Conserved strings in an Ising model with transverse fields on some sites on a sawtooth ring of three triangles

Each site has a spin ½ with Pauli matrices X, Y, Z, and a string is a product of these. Find the lowest eigenvalue E₀, and the next, of
  (a) H = Z₁Z₂ + Z₁Z₃ + Z₁Z₅ + Z₁Z₆ + Z₂Z₃ + Z₃Z₄ + Z₃Z₅ + Z₄Z₅ + Z₅Z₆ − X₃ − X₆
  (b) H = 2Z₁Z₂ + Z₁Z₃ + Z₁Z₅ + 2Z₁Z₆ + 2Z₂Z₃ + 2Z₃Z₄ + Z₃Z₅ + 2Z₄Z₅ + 2Z₅Z₆ − X₂ − X₆
  (c) H = 4Z₁Z₂ + 2Z₁Z₃ + 2Z₁Z₅ + 4Z₁Z₆ + 4Z₂Z₃ + 4Z₃Z₄ + 2Z₃Z₅ + 4Z₄Z₅ + 4Z₅Z₆ − 3X₂ − 2X₄

Lower bounds are rounded down. Percentages come from the rounded numbers as printed.

(a) A sum Σ aP of mutually anticommuting strings squares to Σ a², so it is at least −√(Σ a²). Splitting the terms into such groups,
  −X₃ + Z₁Z₃ ≥ −√(1 + 1) = −√2
  −X₆ + Z₁Z₆ ≥ −√(1 + 1) = −√2
  Z₁Z₂ + Z₂Z₃ + Z₃Z₄ + Z₁Z₅ + Z₃Z₅ + Z₄Z₅ + Z₅Z₆ ≥ −7 (term by term)
and E₀ ≥ −7 − 2√2 ≥ −9.8285.

The independent strings q₁ = Z₁Z₂, q₂ = Z₁Z₄ and q₃ = Z₁Z₅ commute with each other and with every term, so each can be set to ±1. Since Z₂Z₃ = q₁·Z₁Z₃, Z₃Z₄ = q₂·Z₁Z₃, Z₃Z₅ = q₃·Z₁Z₃, Z₅Z₆ = q₃·Z₁Z₆, Z₁Z₂ = q₁, Z₁Z₅ = q₃, Z₄Z₅ = q₂q₃,
  H = q₁ + q₃ + q₂q₃ + (1 + q₁ + q₂ + q₃)Z₁Z₃ − X₃ + (1 + q₃)Z₁Z₆ − X₆.
Here Z₁Z₃ and X₃ anticommute, and Z₁Z₆ and X₆ anticommute, while the two groups commute. In a sector both groups and their product are traceless, so each gives a square root with either sign.

Each row is a sector. Its lowest level is the constant, if any, minus the length of each vector of coefficients.
q₁ q₂ q₃ | constant | coefficients of Z₁Z₃, X₃ | coefficients of Z₁Z₆, X₆ | lowest level
+ + + | 3 | (4, −1) | (2, −1) | 3 − √5 − √17 ≈ −3.359
+ + − | −1 | (2, −1) | (0, −1) | −2 − √5 ≈ −4.236
+ − + | 1 | (2, −1) | (2, −1) | 1 − 2√5 ≈ −3.472
+ − − | 1 | (0, −1) | (0, −1) | −1
− + + | 1 | (2, −1) | (2, −1) | 1 − 2√5 ≈ −3.472
− + − | −3 | (0, −1) | (0, −1) | −5
− − + | −1 | (0, −1) | (2, −1) | −2 − √5 ≈ −4.236
− − − | −1 | (−2, −1) | (0, −1) | −2 − √5 ≈ −4.236

Each choice of the q's and of the roots' signs holds two states. So E₀ = −5, with two states. The next level is −2 − √5, and the gap is 3 − √5 ≈ 0.7639. The first bound was 97% too low.

(b) Grouping the terms,
  −X₂ + 2Z₁Z₂ ≥ −√(1 + 4) = −√5
  −X₆ + 2Z₁Z₆ ≥ −√(1 + 4) = −√5
  Z₁Z₃ + 2Z₂Z₃ + 2Z₃Z₄ + Z₁Z₅ + Z₃Z₅ + 2Z₄Z₅ + 2Z₅Z₆ ≥ −11 (term by term)
and E₀ ≥ −11 − 2√5 ≥ −15.4722.

The independent strings q₁ = Z₁Z₃, q₂ = Z₃Z₄ and q₃ = Z₁Z₅ commute with each other and with every term, so each can be set to ±1. Since Z₂Z₃ = q₁·Z₁Z₂, Z₅Z₆ = q₃·Z₁Z₆, Z₁Z₃ = q₁, Z₁Z₅ = q₃, Z₃Z₄ = q₂, Z₃Z₅ = q₁q₃, Z₄Z₅ = q₁q₂q₃,
  H = q₁ + q₃ + 2q₂ + q₁q₃ + 2q₁q₂q₃ + (2 + 2q₁)Z₁Z₂ − X₂ + (2 + 2q₃)Z₁Z₆ − X₆.
Here Z₁Z₂ and X₂ anticommute, and Z₁Z₆ and X₆ anticommute, while the two groups commute. In a sector both groups and their product are traceless, so each gives a square root with either sign.

q₁ q₂ q₃ | constant | coefficients of Z₁Z₂, X₂ | coefficients of Z₁Z₆, X₆ | lowest level
+ + + | 7 | (4, −1) | (4, −1) | 7 − 2√17 ≈ −1.246
+ + − | −1 | (4, −1) | (0, −1) | −2 − √17 ≈ −6.123
+ − + | −1 | (4, −1) | (4, −1) | −1 − 2√17 ≈ −9.246
+ − − | −1 | (4, −1) | (0, −1) | −2 − √17 ≈ −6.123
− + + | −1 | (0, −1) | (4, −1) | −2 − √17 ≈ −6.123
− + − | 3 | (0, −1) | (0, −1) | 1
− − + | −1 | (0, −1) | (4, −1) | −2 − √17 ≈ −6.123
− − − | −5 | (0, −1) | (0, −1) | −7

Each choice of the q's and of the roots' signs holds two states. So E₀ = −1 − 2√17 ≈ −9.2462, with two states. The next level is −7, and the gap is −6 + 2√17 ≈ 2.2462. The first bound was 67% too low.

(c) Grouping the terms,
  −3X₂ + 4Z₁Z₂ ≥ −√(9 + 16) = −5
  −2X₄ + 4Z₃Z₄ ≥ −√(4 + 16) = −2√5
  2Z₁Z₃ + 4Z₂Z₃ + 2Z₁Z₅ + 2Z₃Z₅ + 4Z₄Z₅ + 4Z₁Z₆ + 4Z₅Z₆ ≥ −22 (term by term)
and E₀ ≥ −27 − 2√5 ≥ −31.4722.

The independent strings q₁ = Z₁Z₃, q₂ = Z₁Z₅ and q₃ = Z₁Z₆ commute with each other and with every term, so each can be set to ±1. Since Z₂Z₃ = q₁·Z₁Z₂, Z₄Z₅ = q₁q₂·Z₃Z₄, Z₁Z₃ = q₁, Z₁Z₅ = q₂, Z₁Z₆ = q₃, Z₃Z₅ = q₁q₂, Z₅Z₆ = q₂q₃,
  H = 2q₁ + 2q₂ + 4q₃ + 2q₁q₂ + 4q₂q₃ + (4 + 4q₁)Z₁Z₂ − 3X₂ + (4 + 4q₁q₂)Z₃Z₄ − 2X₄.
Here Z₁Z₂ and X₂ anticommute, and Z₃Z₄ and X₄ anticommute, while the two groups commute. In a sector both groups and their product are traceless, so each gives a square root with either sign.

q₁ q₂ q₃ | constant | coefficients of Z₁Z₂, X₂ | coefficients of Z₃Z₄, X₄ | lowest level
+ + + | 14 | (8, −3) | (8, −2) | 14 − 2√17 − √73 ≈ −2.790
+ + − | −2 | (8, −3) | (8, −2) | −2 − 2√17 − √73 ≈ −18.790
+ − + | −2 | (8, −3) | (0, −2) | −4 − √73 ≈ −12.544
+ − − | −2 | (8, −3) | (0, −2) | −4 − √73 ≈ −12.544
− + + | 6 | (0, −3) | (0, −2) | 1
− + − | −10 | (0, −3) | (0, −2) | −15
− − + | −2 | (0, −3) | (8, −2) | −5 − 2√17 ≈ −13.246
− − − | −2 | (0, −3) | (8, −2) | −5 − 2√17 ≈ −13.246

Each choice of the q's and of the roots' signs holds two states. So E₀ = −2 − 2√17 − √73 ≈ −18.7902, with two states. The next level is −15, and the gap is −13 + 2√17 + √73 ≈ 3.7902. The first bound was 67% too low.